Extended Bose–Hubbard model on the two-leg ladder at filling 1/3

Each site of the infinite two-leg ladder holds any number of bosons, n = b†b. A site has 2 leg bonds and 1 rung bond.
H = −Σ_leg K_ij − 2 Σ_rung K_ij + (2/3) Σ_leg n_i n_j + (4/3) Σ_rung n_i n_j + Σ u_i, with K_ij = b_i†b_j + h.c. and u = 3n(n − 1).
Bound e, the lowest energy per site at mean density ⟨n⟩ = 1/3.

Bounds and percentage ranges are rounded outwards (lower ends down, upper ends up). Gaps and other percentages come from the printed numbers.

Anderson's bound writes H as a sum of overlapping cluster Hamiltonians h, each at least its lowest level. A chemical potential handles the density: replacing u by v = u + 4n shifts e by 4/3. Each h conserves N = Σ n, so small N can be diagonalized (levels at or near the minimum are rounded down, to certified floors). For the tail of large N, h is bounded by a sum of one-site floors, since ±K_ij ≤ n_i + n_j, and n_i n_j ≥ 0.
A leg bond has h = −K₁₂ + (2/3)n₁n₂ + ¼(v₁ + v₂). On |1, 1⟩, |2, 0⟩ (symmetrized) it is [8/3, −2; −2, 7/2]. For N = 0…2 the lowest levels are 0, −0.0001, 1.04. For whole n the floor is 0.75n² − 0.75n ≥ 0 on each end, so h ≥ 0 for all N.
A rung bond has 2 times the h of a leg bond.
So e ≥ −4/3 − 0.0001 + 1/2 × (−0.0002) ≥ −1.334.

For the star of bonds around a site, let h be 0.51u + 1.37n at the centre, plus the mean of 0.34u + 0.36n − K + (2/3)n n_centre over its 2 leg neighbours, plus 0.15u + 0.63n − K + (2/3)n n_centre for its rung neighbour. For N = 0…5 the lowest levels are 0, −0.4188, −0.4189, −0.123, 0.575, 1.636. For whole n the floor is 1.53n² − 2.16n ≥ 0.7n − 1.33 on the centre, 0.51n² − 0.83n ≥ 0.7n − 1.02 on each of 2 tips and 0.45n² − 0.82n ≥ 0.7n − 1.24 on one tip, so h ≥ 0.7N − 4.61, which is at least −0.41 from N = 6 on. The stars add up to H with u replaced by u + 2.36n, so e ≥ −59/75 − 0.4189 ≥ −1.206.

Trial states bound e from above. The best Gutzwiller product of one-site states that was found has probabilities P(0), P(1), … ≈ 0.687, 0.294, 0.019, <0.001, … with |⟨b⟩| = 0.56. From its unrounded amplitudes, on-site energy 0.1214, neighbours' interaction 0.1481 and hopping −1.2541 give e ≤ −0.984. Products of clusters of 2 sites, holding all the rung bonds, give −1.033. Matrix-product states of bond dimension 2, 4, 8 and 12 give −1.082, −1.097, −1.100 and −1.101.

In the table, a cluster's bonds first have equal weights within a class, each with its share of its ends. Then each u, n, K_ij and n_i n_j gets its own weight. The chemical potential is optimized for every entry. Sectors up to the listed N are certified one by one, on symmetric states, which hold the lowest level by Perron–Frobenius. A double star is a bond and every bond that touches it. 'With all neighbours' adds every adjacent site, and all bonds among them. A ball of radius 2 has the sites within two steps of one, and their bonds. An asterisk means that the tail's floor is reached, so a higher N could do better. Gaps from the reweighted bounds to −1.101 are relative to T = 1.25, the size of the hopping energy in the matrix-product state.
clusters | sites | N ≤ | states in the largest sector | e ≥ (equal) | e ≥ (reweighted) | gap | seconds
bonds | 2, 2 | 24 | 13 | −1.334 | −1.334 | 19% | 0.3
stars | 4 | 6 | 50 | −1.228 | −1.206 | 8.4% | 0.3
4-rings | 4 | 5 | 14 | −1.194 | −1.194 | 7.4% | 0.05
double stars | 6, 6 | 14 | 5832 | −1.193 | −1.167 | 5.3% | 3
two 4-rings on one bond | 6 | 10 | 784 | −1.174 | −1.163 | 5.0% | 0.5
bonds with all neighbours | 6, 6 | 10 | 1512 | −1.176 | −1.163 | 5.0% | 1
balls of radius 2 | 8 | 18 | 240955 | −1.141 | −1.132 | 2.5% | 130
4-rings with all neighbours | 8 | 13 | 19380 | −1.141 | −1.129 | 2.2% | 3
sections 5 sites long | 10 | 13 | 124586 | −1.132 | −1.122* | 1.7% | 22

For the sections 5 sites long, leaving the weights of n, of u or of the bonds unoptimized gives −1.122, −1.124 or −1.130. With all weights free, also making equivalent sites agree on every P(n) up to n = 4 adds nothing visible. Thus −1.122 ≤ e ≤ −1.101, and the Gutzwiller bound is too high by 9.3% to 12% of T.

With the hopping scaled by s, using reweighted two 4-rings on one bond:
s | e ≥ | Gutzwiller e ≤ | its largest |⟨b⟩|
1/4 | −0.233 | −0.096 | 0.51
1/2 | −0.532 | −0.375 | 0.54
3/4 | −0.844 | −0.674 | 0.55
5/4 | −1.486 | −1.300 | 0.56
3/2 | −1.812 | −1.621 | 0.57
2 | −2.468 | −2.269 | 0.57
As e is concave in s, the true hopping energy at s = 1 is at least (−2.468 + 1.101)/1 = −1.367 and at most (−1.101 + 0.233)/0.75 < −1.157.